Positive operators on three qubits: is (A + B)² ≥ A²?

X, Y, Z are Pauli matrices, and a string is a product of them. Show that A and B are nonnegative, and decide whether (A + B)² ≥ A², as it would be for numbers.
  (a) A = 5 − 2X₁X₂ − 3X₁Z₂ + X₂X₃; B = 8 − 4Z₁Z₂ + 2Z₂X₃ − 3Z₃
  (b) A = 6 − X₁X₂ + 3X₁Z₂ − 3X₂X₃; B = 7 + 3Z₁Z₂ + Z₂X₃ + 3Z₃
  (c) A = 6 − X₁X₂ + 4X₁Z₂ + 3X₂X₃; B = 5 − 2Z₁Z₂ + Z₂X₃ − 2Z₃

Bounds are rounded outwards (lower ones down, upper ones up).

(a) A sum Σ aP of mutually anticommuting strings squares to Σ a², so it is at least −√(Σ a²). Splitting the terms into such groups,
  −2X₁X₂ − 3X₁Z₂ ≥ −√(4 + 9) = −√13
  X₂X₃ ≥ −1
and A ≥ 4 − √13 ≥ 0.39. Likewise
  2Z₂X₃ − 3Z₃ ≥ −√(4 + 9) = −√13
  −4Z₁Z₂ ≥ −4
and B ≥ 4 − √13 ≥ 0.39. If A and B commuted, that would settle it. But AB − BA = 8iX₁Y₂X₃ − 24iY₁ + 8iZ₁Y₂X₃ − 4iY₂ + 6iX₂Y₃.

Anticommuting pairs drop out of the symmetric product: AB + BA = 80 − 16Y₁Y₂ + 12X₁X₂Z₃ − 32X₁X₂ − 12X₁X₃ + 18X₁Z₂Z₃ − 48X₁Z₂ + 16X₂X₃ − 40Z₁Z₂ + 20Z₂X₃ − 30Z₃, and B² = 93 − 16Z₁X₃ + 24Z₁Z₂Z₃ − 64Z₁Z₂ + 32Z₂X₃ − 48Z₃. The question is whether M = (A + B)² − A² = AB + BA + B² = 173 + 2H is nonnegative, where H = −8Y₁Y₂ + 6X₁X₂Z₃ − 16X₁X₂ − 6X₁X₃ + 9X₁Z₂Z₃ − 24X₁Z₂ + 8X₂X₃ − 52Z₁Z₂ + 26Z₂X₃ − 39Z₃ − 8Z₁X₃ + 12Z₁Z₂Z₃.

Take these blocks side by side (unnormalized, with Z = 1 on ↑):
  5|↑↑⟩ + |↓↑⟩ + |↓↓⟩ on sites 1 and 2, with ⟨X₁⟩ = ⟨X₁X₂⟩ = ⟨X₁Z₂⟩ = 10/27, ⟨Z₁⟩ = 23/27, ⟨X₂⟩ = 2/27, ⟨Z₂⟩ = ⟨Z₁Z₂⟩ = 25/27, ⟨Y₁Y₂⟩ = −10/27
  3|↑⟩ − |↓⟩ on site 3, with ⟨X₃⟩ = −3/5, ⟨Z₃⟩ = 4/5
A term's mean is the product of its parts' means in the blocks. This gives ⟨H⟩ = −8·(−10/27) + 6·(10/27)·(4/5) − 16·(10/27) − 6·(10/27)·(−3/5) + 9·(10/27)·(4/5) − 24·(10/27) + 8·(2/27)·(−3/5) − 52·(25/27) + 26·(25/27)·(−3/5) − 39·(4/5) − 8·(23/27)·(−3/5) + 12·(25/27)·(4/5) = −3926/45 ≤ −87.2444. Then ⟨M⟩ = 173 + 2·(−3926/45) = −67/45 ≤ −1.4888, so the inequality is false. M's least eigenvalue (uncertified) is about −2.469.

(b) Grouping the terms,
  3X₁Z₂ − 3X₂X₃ ≥ −√(9 + 9) = −3√2
  −X₁X₂ ≥ −1
and A ≥ 5 − 3√2 ≥ 0.75. Likewise
  Z₂X₃ + 3Z₃ ≥ −√(1 + 9) = −√10
  3Z₁Z₂ ≥ −3
and B ≥ 4 − √10 ≥ 0.83. But AB − BA = 2iX₁Y₂X₃ − 18iY₁ + 18iZ₁Y₂X₃ + 6iY₂ + 18iX₂Y₃.

Now AB + BA = 84 + 6Y₁Y₂ − 6X₁X₂Z₃ − 14X₁X₂ + 6X₁X₃ + 18X₁Z₂Z₃ + 42X₁Z₂ − 42X₂X₃ + 36Z₁Z₂ + 12Z₂X₃ + 36Z₃, and B² = 68 + 6Z₁X₃ + 18Z₁Z₂Z₃ + 42Z₁Z₂ + 14Z₂X₃ + 42Z₃. The question is whether M = AB + BA + B² = 152 + 2H is nonnegative, where H = 3Y₁Y₂ − 3X₁X₂Z₃ − 7X₁X₂ + 3X₁X₃ + 9X₁Z₂Z₃ + 21X₁Z₂ − 21X₂X₃ + 39Z₁Z₂ + 13Z₂X₃ + 39Z₃ + 3Z₁X₃ + 9Z₁Z₂Z₃.

Take the state:
  |↑↑↑⟩ − |↑↑↓⟩ + |↑↓↑⟩ + 6|↑↓↓⟩ − |↓↑↑⟩ + 6|↓↑↓⟩ + |↓↓↑⟩ + |↓↓↓⟩ on sites 1, 2 and 3, with ⟨Z₃⟩ = ⟨Z₁Z₂⟩ = ⟨X₁X₂Z₃⟩ = −35/39, ⟨X₁X₂⟩ = ⟨Y₁Y₂⟩ = ⟨Z₁Z₂Z₃⟩ = 35/39, ⟨X₁Z₂⟩ = ⟨Z₂X₃⟩ = −14/39, ⟨X₁X₃⟩ = 14/39, ⟨Z₁X₃⟩ = ⟨X₂X₃⟩ = ⟨X₁Z₂Z₃⟩ = 10/39
This gives ⟨H⟩ = 3·(35/39) − 3·(−35/39) − 7·(35/39) + 3·(14/39) + 9·(10/39) + 21·(−14/39) − 21·(10/39) + 39·(−35/39) + 13·(−14/39) + 39·(−35/39) + 3·(10/39) + 9·(35/39) = −2974/39 ≤ −76.2564. Then ⟨M⟩ = 152 + 2·(−2974/39) = −20/39 ≤ −0.5128, so the inequality is false. M's least eigenvalue is about −0.605.

(c) Grouping the terms,
  4X₁Z₂ + 3X₂X₃ ≥ −√(16 + 9) = −5
  −X₁X₂ ≥ −1
and A ≥ 0. Likewise
  Z₂X₃ − 2Z₃ ≥ −√(1 + 4) = −√5
  −2Z₁Z₂ ≥ −2
and B ≥ 3 − √5 ≥ 0.76. But AB − BA = 2iX₁Y₂X₃ + 16iY₁ + 12iZ₁Y₂X₃ − 6iY₂ + 12iX₂Y₃.

Now AB + BA = 60 − 4Y₁Y₂ + 4X₁X₂Z₃ − 10X₁X₂ + 8X₁X₃ − 16X₁Z₂Z₃ + 40X₁Z₂ + 30X₂X₃ − 24Z₁Z₂ + 12Z₂X₃ − 24Z₃, and B² = 34 − 4Z₁X₃ + 8Z₁Z₂Z₃ − 20Z₁Z₂ + 10Z₂X₃ − 20Z₃. The question is whether M = AB + BA + B² = 94 + 2H is nonnegative, where H = −2Y₁Y₂ + 2X₁X₂Z₃ − 5X₁X₂ + 4X₁X₃ − 8X₁Z₂Z₃ + 20X₁Z₂ + 15X₂X₃ − 22Z₁Z₂ + 11Z₂X₃ − 22Z₃ − 2Z₁X₃ + 4Z₁Z₂Z₃.

Take the state:
  7|↑↑↑⟩ − |↑↑↓⟩ + 2|↑↓↑⟩ − |↑↓↓⟩ − 2|↓↑↑⟩ − |↓↑↓⟩ + 7|↓↓↑⟩ + |↓↓↓⟩ on sites 1, 2 and 3, with ⟨Z₃⟩ = 51/55, ⟨X₁X₂⟩ = ⟨Z₁Z₂⟩ = ⟨X₁X₂Z₃⟩ = ⟨Z₁Z₂Z₃⟩ = 9/11, ⟨X₁Z₂⟩ = −26/55, ⟨X₁X₃⟩ = ⟨Z₂X₃⟩ = −2/11, ⟨Y₁Y₂⟩ = −51/55, ⟨Z₁X₃⟩ = ⟨X₂X₃⟩ = −18/55, ⟨X₁Z₂Z₃⟩ = −6/11
This gives ⟨H⟩ = −2·(−51/55) + 2·(9/11) − 5·(9/11) + 4·(−2/11) − 8·(−6/11) + 20·(−26/55) + 15·(−18/55) − 22·(9/11) + 11·(−2/11) − 22·(51/55) − 2·(−18/55) + 4·(9/11) = −239/5 = −47.8. Then ⟨M⟩ = 94 + 2·(−47.8) = −1.6, so the inequality is false. M's least eigenvalue is about −1.828.